Density-matrix bounds for SbH₂⁻ as H1–Sb–H2 bends, (8e, 6o)

The model geometry is C2v, with these bond lengths in Å: each Sb–H 1.74. Angle: H1–Sb–H2 90°. From there the angle H1–Sb–H2 is set to θ = 75°, 90°, 105°, 120°, 135°, 150°, 165° and 180°. At each point H is the Coulomb Hamiltonian of 8 electrons in the 6 natural orbitals of a ¹A₁ CASSCF/def2-SVP (core potential on Sb) solution, with 9 inner orbitals (4 a₁, 1 a₂, 2 b₁, 2 b₂) kept full. This finite model is defined by its integrals in double precision, and its lower bounds say nothing about the continuum.

Orbitals at 90° (C2v labels; main atomic weights):
1 (b₁): Sb 5pπ
2 (a₁): on Sb; Sb 5s 85%, H 1s 8%
3 (a₁): σ(Sb–H); Sb 5p 54%, H 1s 45%
4 (b₂): σ(Sb–H); H 1s 59%, Sb 5p 40%
5 (b₂): σ*(Sb–H); Sb 5p 59%, H 1s 40%
6 (a₁): σ*(Sb–H); H 1s 45%, Sb 5p 40%

E(θ) is H's lowest singlet eigenvalue, in millihartree (mEh) from −240.394 hartree. The correlation energy will mean its depth below the restricted Hartree–Fock solution of H that is reached from Φ, the closed-shell determinant of these orbitals with most weight in that state. How do the lower bounds hold up along this path, and do MP2 or coupled cluster fall below them?

Energy bounds are rounded outwards (lower ones down, upper ones up), and MP2, CCSD and CCSD(T) energies towards E. The bounds' gaps, and the percentages that follow, come from the printed numbers.

⟨H⟩ is linear in the one- and two-electron density matrices (the moments), so its minimum under conditions that every state obeys is a lower bound, here certified in interval arithmetic. The minimizing moments are called the optimum. With annihilators a, occupations n = a†a and their total N, ⟨B†B⟩ ≥ 0 for any linear combination B of monomials aa (D), a†a† (Q) or a†a (G). For aaa (T1) or a†aa (T2), the three-electron terms cancel in ⟨B†B + BB†⟩ ≥ 0. The moments are spin-invariant, and obey the sum rules ⟨X(N − 8)⟩ = ⟨XS_z⟩ = 0 for X = 1 or a†a.

Full CI gives the trial state Ψ (¹A₁), which is numerically exact, so the gaps below are the lower bounds' own slack.
θ | natural occupations | weight of Φ | correlation energy | E ≤
75° | 2.00 2.00 1.97 1.96 0.05 0.03 | 0.96 | 36.9 | −29.915
90° | 2.00 2.00 1.97 1.96 0.04 0.03 | 0.97 | 35.3 | −35.849
105° | 2.00 2.00 1.97 1.96 0.04 0.03 | 0.96 | 35.5 | −31.933
120° | 2.00 2.00 1.96 1.96 0.05 0.03 | 0.96 | 37.0 | −19.062
135° | 2.00 2.00 1.96 1.96 0.06 0.03 | 0.96 | 39.7 | 1.925
150° | 2.00 2.00 1.95 1.94 0.08 0.03 | 0.95 | 43.8 | 30.144
165° | 2.00 1.99 1.94 1.91 0.12 0.03 | 0.92 | 49.9 | 64.169
180° | 2.00 1.98 1.94 1.64 0.40 0.04 | 0.78 | 58.8 | 98.705

Lower bounds, with each gap as a share of the correlation energy:
θ | DQ | DQG | DQG+T1 | DQG+T1+T2
75° | −45.08 (41%) | −30.964 (2.8%) | −30.421 (1.4%) | −29.918 (0.0081%)
90° | −48.12 (35%) | −36.677 (2.3%) | −36.221 (1.1%) | −35.853 (0.011%)
105° | −48.83 (48%) | −32.842 (2.6%) | −32.419 (1.4%) | −31.937 (0.011%)
120° | −38.65 (53%) | −20.080 (2.8%) | −19.618 (1.5%) | −19.066 (0.011%)
135° | −19.0 (53%) | 0.736 (3.0%) | 1.303 (1.6%) | 1.920 (0.013%)
150° | 9.4 (47%) | 28.771 (3.1%) | 29.459 (1.6%) | 30.136 (0.018%)
165° | 43.9 (41%) | 62.587 (3.2%) | 63.351 (1.6%) | 64.150 (0.038%)
180° | 70.0 (49%) | 96.08 (4.5%) | 97.265 (2.4%) | 98.651 (0.092%)
mean seconds | 0.02 | 0.04 | 0.06 | 0.2

Next is the DQG optimum, uncertified. An eigenvalue is the least value of a condition's mean square over B with coefficients of norm 1 (– if above −10⁻⁵).
θ | DQG gap | largest difference from Ψ's occupations | T1 eigenvalue | T2 eigenvalue | gap closed by T1
75° | 1.049 | 0.0030 | −0.0014 | −0.0032 | 52%
90° | 0.828 | 0.0025 | −0.0012 | −0.0026 | 55%
105° | 0.909 | 0.0017 | −0.0012 | −0.0023 | 47%
120° | 1.018 | 0.0019 | −0.00097 | −0.0021 | 45%
135° | 1.189 | 0.0031 | −0.0012 | −0.0026 | 48%
150° | 1.373 | 0.0042 | −0.0016 | −0.0032 | 50%
165° | 1.582 | 0.0049 | −0.0024 | −0.0043 | 48%
180° | 2.625 | 0.023 | −0.0042 | −0.0076 | 45%

At 90°, Ψ has the leading weights |222200⟩ 0.965, |221111⟩ 0.015, |222020⟩ 0.0064 (digits are occupations of that point's natural orbitals, in order). The DQG optimum violates T2, for example on orbitals 3, 4 [σ(Sb–H)] and 5, 6 [σ*(Sb–H)]. Take B₁ = a†₅↓a₆↑a₄↓ and B₂ = a†₆↓a₆↑a₃↓ (braces are anticommutators).
rounded mean of | Ψ | DQG
{B₁†, B₁} = n₄↓(1−n₅↓)n₆↑ + (1−n₄↓)n₅↓(1−n₆↑) = n₅↓ − n₄↓n₅↓ + n₄↓n₆↑ − n₅↓n₆↑ | 0.0108 | 0.0118
{B₂†, B₂} = n₃↓n₆↑(1−n₆↓) + (1−n₃↓)(1−n₆↑)n₆↓ | 0.0070 | 0.0042
{B₁†, B₂} = −[n₆↑ + (1−n₆↑)]a†₄↓a†₆↓a₅↓a₃↓ = −a†₄↓a†₆↓a₅↓a₃↓ | −0.0084 | −0.0082
In the last column the cross term's size exceeds the Cauchy–Schwarz limit √(0.0118×0.0042) = 0.0070. For B = B₁ + 2B₂, ⟨B†B + BB†⟩ = 0.0118 + 4×0.0042 − 4×0.0082 = −0.0042, against 0.0052 in Ψ. Alone, this 2×2 block gives E ≥ −36.608, closing 8.3% of the gap.

That optimum also violates T1, for example on orbitals 3, 4 [σ(Sb–H)] and 6 [σ*(Sb–H)]. Take B₁ = a₆↑a₄↓a₄↑ and B₂ = a₆↑a₃↓a₃↑.
rounded mean of | Ψ | DQG
{B₁†, B₁} = n₄↑n₄↓n₆↑ + (1−n₄↑)(1−n₄↓)(1−n₆↑) = 1 − n₄↑ − n₄↓ − n₆↑ + n₄↑n₄↓ + n₄↑n₆↑ + n₄↓n₆↑ | 0.0108 | 0.0121
{B₂†, B₂} = n₃↑n₃↓n₆↑ + (1−n₃↑)(1−n₃↓)(1−n₆↑) | 0.0080 | 0.0048
{B₁†, B₂} = [n₆↑ + (1−n₆↑)]a†₄↑a†₄↓a₃↓a₃↑ = a†₄↑a†₄↓a₃↓a₃↑ | 0.0086 | 0.0084
In the last column the cross term's size exceeds the Cauchy–Schwarz limit √(0.0121×0.0048) = 0.0076. For B = B₁ − 2B₂, ⟨B†B + BB†⟩ = 0.0121 + 4×0.0048 − 4×0.0084 = −0.0023, against 0.0084 in Ψ. Alone, this 2×2 block gives E ≥ −36.630, closing 5.7% of the gap.

At 180°, where the DQG gap is largest in mEh, Ψ has the leading weights |222200⟩ 0.780, |222020⟩ 0.165, |221111⟩ 0.029. The DQG optimum violates T2, for example on orbitals 3 [σ(Sb–H)] and 5, 6 [σ*(Sb–H)]. Take B₁ = a†₃↓a₆↑a₅↑ and B₂ = a†₅↓a₆↑a₃↑.
rounded mean of | Ψ | DQG
{B₁†, B₁} = (1−n₃↓)n₅↑n₆↑ + n₃↓(1−n₅↑)(1−n₆↑) = n₃↓ − n₃↓n₅↑ − n₃↓n₆↑ + n₅↑n₆↑ | 0.781 | 0.776
{B₂†, B₂} = n₃↑(1−n₅↓)n₆↑ + (1−n₃↑)n₅↓(1−n₆↑) | 0.010 | 0.005
{B₁†, B₂} = −[n₆↑ + (1−n₆↑)]a†₅↑a†₅↓a₃↓a₃↑ = −a†₅↑a†₅↓a₃↓a₃↑ | 0.086 | 0.083
In the last column the cross term's size exceeds the Cauchy–Schwarz limit √(0.776×0.005) = 0.062. For B = B₁ − 7B₂, ⟨B†B + BB†⟩ = 0.776 + 49×0.005 − 14×0.083 = −0.141, against 0.067 in Ψ. Alone, this 2×2 block gives E ≥ 96.37, closing 11% of the gap.

That optimum also violates T1, for example on orbitals 3 [σ(Sb–H)] and 5, 6 [σ*(Sb–H)]. Take B₁ = a₆↑a₅↓a₅↑ and B₂ = a₆↑a₃↓a₃↑.
rounded mean of | Ψ | DQG
{B₁†, B₁} = n₅↑n₅↓n₆↑ + (1−n₅↑)(1−n₅↓)(1−n₆↑) = 1 − n₅↑ − n₅↓ − n₆↑ + n₅↑n₅↓ + n₅↑n₆↑ + n₅↓n₆↑ | 0.7817 | 0.7721
{B₂†, B₂} = n₃↑n₃↓n₆↑ + (1−n₃↑)(1−n₃↓)(1−n₆↑) | 0.0101 | 0.0061
{B₁†, B₂} = [n₆↑ + (1−n₆↑)]a†₅↑a†₅↓a₃↓a₃↑ = a†₅↑a†₅↓a₃↓a₃↑ | −0.0858 | −0.0828
In the last column the cross term's size exceeds the Cauchy–Schwarz limit √(0.7721×0.0061) = 0.0686. For B = B₁ + 7B₂, ⟨B†B + BB†⟩ = 0.7721 + 49×0.0061 − 14×0.0828 = −0.0882, against 0.0754 in Ψ. Alone, this 2×2 block gives E ≥ 96.35, closing 10% of the gap.

MP2, CCSD (iterated from the CISD amplitudes) and CCSD(T) are floating-point values for the same H, on the restricted Hartree–Fock solution that Φ relaxes to. A value below a lower bound is marked with the first rung that shows it. Unmarked values lie above E.
θ | HOMO–LUMO gap (hartree) | MP2 | CCSD | CCSD(T)
75° | 0.52 | −16.8 | −29.887 | −29.909
90° | 0.56 | −23.4 | −35.801 | −35.836
105° | 0.60 | −19.4 | −31.845 | −31.908
120° | 0.53 | −5.8 | −18.929 | −19.025
135° | 0.46 | 16.5 | 2.107 | 1.974
150° | 0.39 | 47.1 | 30.38 | 30.207
165° | 0.32 | 85.3 | 64.47 | 64.248
180° | 0.23 | 130.1 | 99.05 | 98.48 < DQG+T1+T2
CCSD(T) is below this H's exact energy at 180°, by at least 98.651 − 98.48 = 0.171 mEh (0.29% of the correlation energy).

One point's lower bound and another's upper bound enclose E(180°) − E(90°), which the trial energies put at 134.554.
conditions | at least | at most | width over that
DQG | 96.08 − (−35.849) = 131.929 | 98.705 − (−36.677) = 135.382 | 2.6%
DQG+T1 | 97.265 − (−35.849) = 133.114 | 98.705 − (−36.221) = 134.926 | 1.3%
DQG+T1+T2 | 98.651 − (−35.849) = 134.5 | 98.705 − (−35.853) = 134.558 | 0.043%
DQG proves that 90° is the lowest of these points in this orbital space, whereas DQ cannot rule out 75°, 105° or 120°.